Two-electron density-matrix bounds for HPOH⁻, (4e, 4o)

The model geometry is C1, with these bond lengths in Å: P–O 1.78; O–H1 0.96; P–H2 1.47. Angles: H1–O–P 103°, H2–P–O 98°. Dihedral: H1–O–P–H2 −90°. H is the Coulomb Hamiltonian of 4 electrons in the 4 natural orbitals of a singlet CASSCF/cc-pVDZ solution, with 11 inner orbitals kept full. This finite model is defined by its integrals in double precision, and its lower bounds say nothing about the continuum.

Orbitals (main atomic weights):
1: σ(O–H1); O 2p 65%, H1 1s 24%
2: σ(P–O); O 2p 68%, P 3p 21%
3: σ*(P–O); P 3p 49%, O 2p 19%, non-valence 21%
4: σ*(O–H1); H1 1s 57%, O 2p 23%, non-valence 11%

The determinant Φ with occupations |2200⟩ lies at −416.7153 hartree. E is H's lowest singlet eigenvalue, in millihartree (mEh) from there, and −E will be called the correlation energy. How closely does each positivity condition bound E, and what does it forbid?

Energy bounds are rounded outwards (lower ones down, upper ones up). The gaps and percentages that follow come from the printed numbers, and are rounded down where marked ≥.

⟨H⟩ is linear in the one- and two-electron density matrices (the moments), so its minimum under conditions that every state obeys is a lower bound, here certified in interval arithmetic. The minimizing moments are called the optimum. With annihilators a, occupations n = a†a and their total N, ⟨B†B⟩ ≥ 0 for any linear combination B of monomials aa (D), a†a† (Q) or a†a (G). For aaa (T1) or a†aa (T2), the three-electron terms cancel in ⟨B†B + BB†⟩ ≥ 0. The moments are spin-invariant, and obey the sum rules ⟨X(N − 4)⟩ = ⟨XS_z⟩ = 0 for X = 1 or a†a. So the 4 electrons form 3 singlet and 3 triplet pairs, as do the 4 holes. The 86 distinct moments fill blocks of these sizes.
operators | size
D, Q, spin 0 | 10
D, Q, spin 1 | 6
G, spin 0 | 16
G, spin 1 | 16
T1, spin 1/2 | 20
T1, spin 3/2 | 4
T2, spin 1/2 | 64
T2, spin 3/2 | 24

H couples Φ by V = 157 mEh to a function with occupations |2020⟩ that lies Δ = 1677 above it, so those two alone reach about Δ/2 − √(V² + Δ²/4) = −15. Full CI (20 singlet functions) gives a state Ψ with the leading weights |2200⟩ 0.975, |2020⟩ 0.0071, |0202⟩ 0.0061, |1111⟩ 0.0047, |1102⟩ 0.0023, |1120⟩ 0.0021 and occupations 1.976, 1.974, 0.026, 0.025. Ψ proves E ≤ −54.8498 and is numerically exact, so a lower bound's gap to that is its own slack. Among cheaper upper bounds, CISD (15 functions) gives −54.07 and CISDT (19 functions) gives −54.07.

In the ladder, Pauli caps each spin orbital at one electron. An eigenvalue is the least value of a condition's mean square over B with coefficients of norm 1, and the last column has those below −10⁻⁵ of the next two conditions, at each optimum.
conditions | E ≥ | gap | gap over −E | seconds | eigenvalues
D | −387 | 332.1502 | 606% | 0.01 | Q −0.94, G −1.9
D+Pauli | −387 | 332.1502 | 606% | 0.01 | Q −0.94, G −1.9
DQ | −167.5 | 112.6502 | 205% | 0.02 | G −0.25, T1 −0.11
DG | −57.31 | 2.4602 | 4.5% | 0.02 | Q −0.010, T1 −0.0063
DQG | −56.326 | 1.4762 | 2.7% | 0.03 | T1 −0.0024, T2 −0.0042
DQG+T1 | −55.230 | 0.3802 | 0.69% | 0.04 | T2 −0.00031
DQG+T2 | −54.9471 | 0.0973 | 0.18% | 0.1 | –
DQG+T1+T2 | −54.9471 | 0.0973 | 0.18% | 0.1 | –

The D+Pauli optimum violates Q, for example on orbitals 1 [σ(O–H1)] and 2 [σ(P–O)]. Take B₁ = a†₁↑a†₁↓ and B₂ = a†₂↑a†₂↓.
rounded mean of | Ψ | D+Pauli
B₁†B₁ = (1−n₁↑)(1−n₁↓) = 1 − n₁↑ − n₁↓ + n₁↑n₁↓ | 0.008 | −0.096
B₂†B₂ = (1−n₂↑)(1−n₂↓) = 1 − n₂↑ − n₂↓ + n₂↑n₂↓ | 0.009 | −0.100
B₁†B₂ = a₁↓a₁↑a†₂↑a†₂↓ = a†₂↑a†₂↓a₁↓a₁↑ | 0.003 | −0.835
The last column's −0.100 for B₂ is already impossible, and the cross term makes it worse. For B = B₁ + B₂, ⟨B†B⟩ = −0.096 − 0.100 − 2×0.835 = −1.866, against 0.023 in Ψ. In all, Q closes 66% of the D+Pauli gap. Imposing this 2×2 block alone gives E ≥ −264, or 56% of the gain from Q. All of Q on these 2 orbitals gives E ≥ −187.0, or 91% of that gain.

The DQ optimum violates G, for example on orbitals 1 [σ(O–H1)], 2 [σ(P–O)], 3 [σ*(P–O)] and 4 [σ*(O–H1)]. Take B₁ = a†₃↓a₂↓, B₂ = a†₄↓a₁↓, B₃ = a†₁↑a₄↑ and B₄ = a†₂↑a₃↑.
rounded mean of | Ψ | DQ
B₁†B₁ = n₂↓(1−n₃↓) = n₂↓ − n₂↓n₃↓ | 0.985 | 0.959
B₂†B₂ = n₁↓(1−n₄↓) = n₁↓ − n₁↓n₄↓ | 0.986 | 0.959
B₃†B₃ = (1−n₁↑)n₄↑ = n₄↑ − n₁↑n₄↑ | 0.010 | 0.041
B₄†B₄ = (1−n₂↑)n₃↑ = n₃↑ − n₂↑n₃↑ | 0.011 | 0.041
B₁†B₂ = a†₂↓a₃↓a†₄↓a₁↓ = −a†₂↓a†₄↓a₃↓a₁↓ | −0.007 | 0.000
B₁†B₃ = a†₂↓a₃↓a†₁↑a₄↑ = −a†₁↑a†₂↓a₄↑a₃↓ | 0.037 | 0.166
B₁†B₄ = a†₂↓a₃↓a†₂↑a₃↑ = a†₂↑a†₂↓a₃↓a₃↑ | −0.084 | −0.172
B₂†B₃ = a†₁↓a₄↓a†₁↑a₄↑ = a†₁↑a†₁↓a₄↓a₄↑ | −0.079 | −0.172
B₂†B₄ = a†₁↓a₄↓a†₂↑a₃↑ = −a†₁↓a†₂↑a₄↓a₃↑ | 0.037 | 0.166
B₃†B₄ = a†₄↑a₁↑a†₂↑a₃↑ = −a†₂↑a†₄↑a₃↑a₁↑ | −0.007 | 0.000
For B = B₁ − B₂ − 2B₃ + 2B₄, the last column gives ⟨B†B⟩ = 0.959 + 0.959 + 4×0.041 + 4×0.041 − 2×0.000 − 4×0.166 − 4×0.172 − 4×0.172 − 4×0.166 − 8×0.000 = −0.458, against 1.177 in Ψ. In all, G closes 99% of the DQ gap. Imposing this 4×4 block alone gives E ≥ −137.1, or 27% of the gain from G.

The DG optimum violates Q, for example on orbitals 1 [σ(O–H1)], 2 [σ(P–O)] and 4 [σ*(O–H1)]. Take B₁ = a†₄↑a†₄↓, B₂ = a†₂↑a†₂↓ and B₃ = a†₁↑a†₁↓.
rounded mean of | Ψ | DG
B₁†B₁ = (1−n₄↑)(1−n₄↓) = 1 − n₄↑ − n₄↓ + n₄↑n₄↓ | 0.9845 | 0.9847
B₂†B₂ = (1−n₂↑)(1−n₂↓) = 1 − n₂↑ − n₂↓ + n₂↑n₂↓ | 0.0087 | 0.0085
B₃†B₃ = (1−n₁↑)(1−n₁↓) = 1 − n₁↑ − n₁↓ + n₁↑n₁↓ | 0.0076 | 0.0072
B₁†B₂ = a₄↓a₄↑a†₂↑a†₂↓ = a†₂↑a†₂↓a₄↓a₄↑ | −0.0260 | −0.0413
B₁†B₃ = a₄↓a₄↑a†₁↑a†₁↓ = a†₁↑a†₁↓a₄↓a₄↑ | −0.0785 | −0.0866
B₂†B₃ = a₂↓a₂↑a†₁↑a†₁↓ = a†₁↑a†₁↓a₂↓a₂↑ | 0.0029 | −0.0017
For B = B₁ + 4B₂ + 7B₃, the last column gives ⟨B†B⟩ = 0.9847 + 16×0.0085 + 49×0.0072 − 8×0.0413 − 14×0.0866 − 56×0.0017 = −0.1645, against 0.3515 in Ψ. In all, Q closes 40% of the DG gap. Imposing this 3×3 block alone gives E ≥ −57.04, or 27% of the gain from Q. All of Q on these 3 orbitals gives E ≥ −56.803, or 52% of that gain.

The DQG optimum violates T1, for example on orbitals 1 [σ(O–H1)], 2 [σ(P–O)], 3 [σ*(P–O)] and 4 [σ*(O–H1)]. Take B₁ = a₃↓a₂↑a₁↑ and B₂ = a₄↑a₁↓a₁↑ (braces are anticommutators).
rounded mean of | Ψ | DQG
{B₁†, B₁} = n₁↑n₂↑n₃↓ + (1−n₁↑)(1−n₂↑)(1−n₃↓) = 1 − n₁↑ − n₂↑ − n₃↓ + n₁↑n₂↑ + n₁↑n₃↓ + n₂↑n₃↓ | 0.0019 | 0.0022
{B₂†, B₂} = n₁↑n₁↓n₄↑ + (1−n₁↑)(1−n₁↓)(1−n₄↑) | 0.0018 | 0.0013
{B₁†, B₂} = [n₁↑ + (1−n₁↑)]a†₂↑a†₃↓a₄↑a₁↓ = a†₂↑a†₃↓a₄↑a₁↓ | −0.0014 | −0.0028
In the last column the cross term's size exceeds the Cauchy–Schwarz limit √(0.0022×0.0013) = 0.0017. For B = B₁ + B₂, ⟨B†B + BB†⟩ = 0.0022 + 0.0013 − 2×0.0028 = −0.0021, against 0.0009 in Ψ. In all, T1 closes 74% of the DQG gap. Imposing this 2×2 block alone gives E ≥ −56.223, or 9.4% of the gain from T1.

T2 closes 93% of the DQG gap. Its eigenvalue −0.0042 at that optimum belongs to B = 0.43 a†₁↓a₃↑a₂↓ − 0.34 a†₁↓a₃↓a₂↑ + 0.33 a†₄↓a₃↓a₃↑ + 0.27 a†₁↓a₄↓a₁↑ + 0.23 n₁↓a₄↑ + …

T2 closes 74% of the DQG+T1 gap. Its eigenvalue −0.00031 at that optimum belongs to B = 0.52 n₄↑a₁↑ + 0.36 n₄↓a₁↑ − 0.24 a†₁↓a₄↓a₁↑ − 0.23 a†₃↑a₄↑a₂↑ + 0.22 n₄↑a₂↑ + …

The optima's moments, here and above, are uncertified. In this selection, n with no arrow counts both spins.
rounded mean of | Ψ | DQG+T1+T2 | DQG+T1 | DQG | DQ
n₁ | 1.976 | 1.975 | 1.975 | 1.974 | 1.917
n₂ | 1.974 | 1.974 | 1.973 | 1.973 | 1.917
n₃ | 0.026 | 0.026 | 0.026 | 0.027 | 0.083
n₄ | 0.025 | 0.025 | 0.025 | 0.026 | 0.083
a†₃↑a†₃↓a₂↓a₂↑ | −0.084 | −0.084 | −0.085 | −0.088 | −0.172
a†₄↑a†₄↓a₁↓a₁↑ | −0.079 | −0.079 | −0.079 | −0.084 | −0.172
a†₄↑a†₄↓a₂↓a₂↑ | −0.026 | −0.025 | −0.026 | −0.031 | −0.040

So −54.9471 ≤ E ≤ −54.8498. CISD provably holds at least 54.07/56.326 ≥ 95.9% of the correlation energy by DQG, and 54.07/54.9471 ≥ 98.4% by DQG+T1+T2.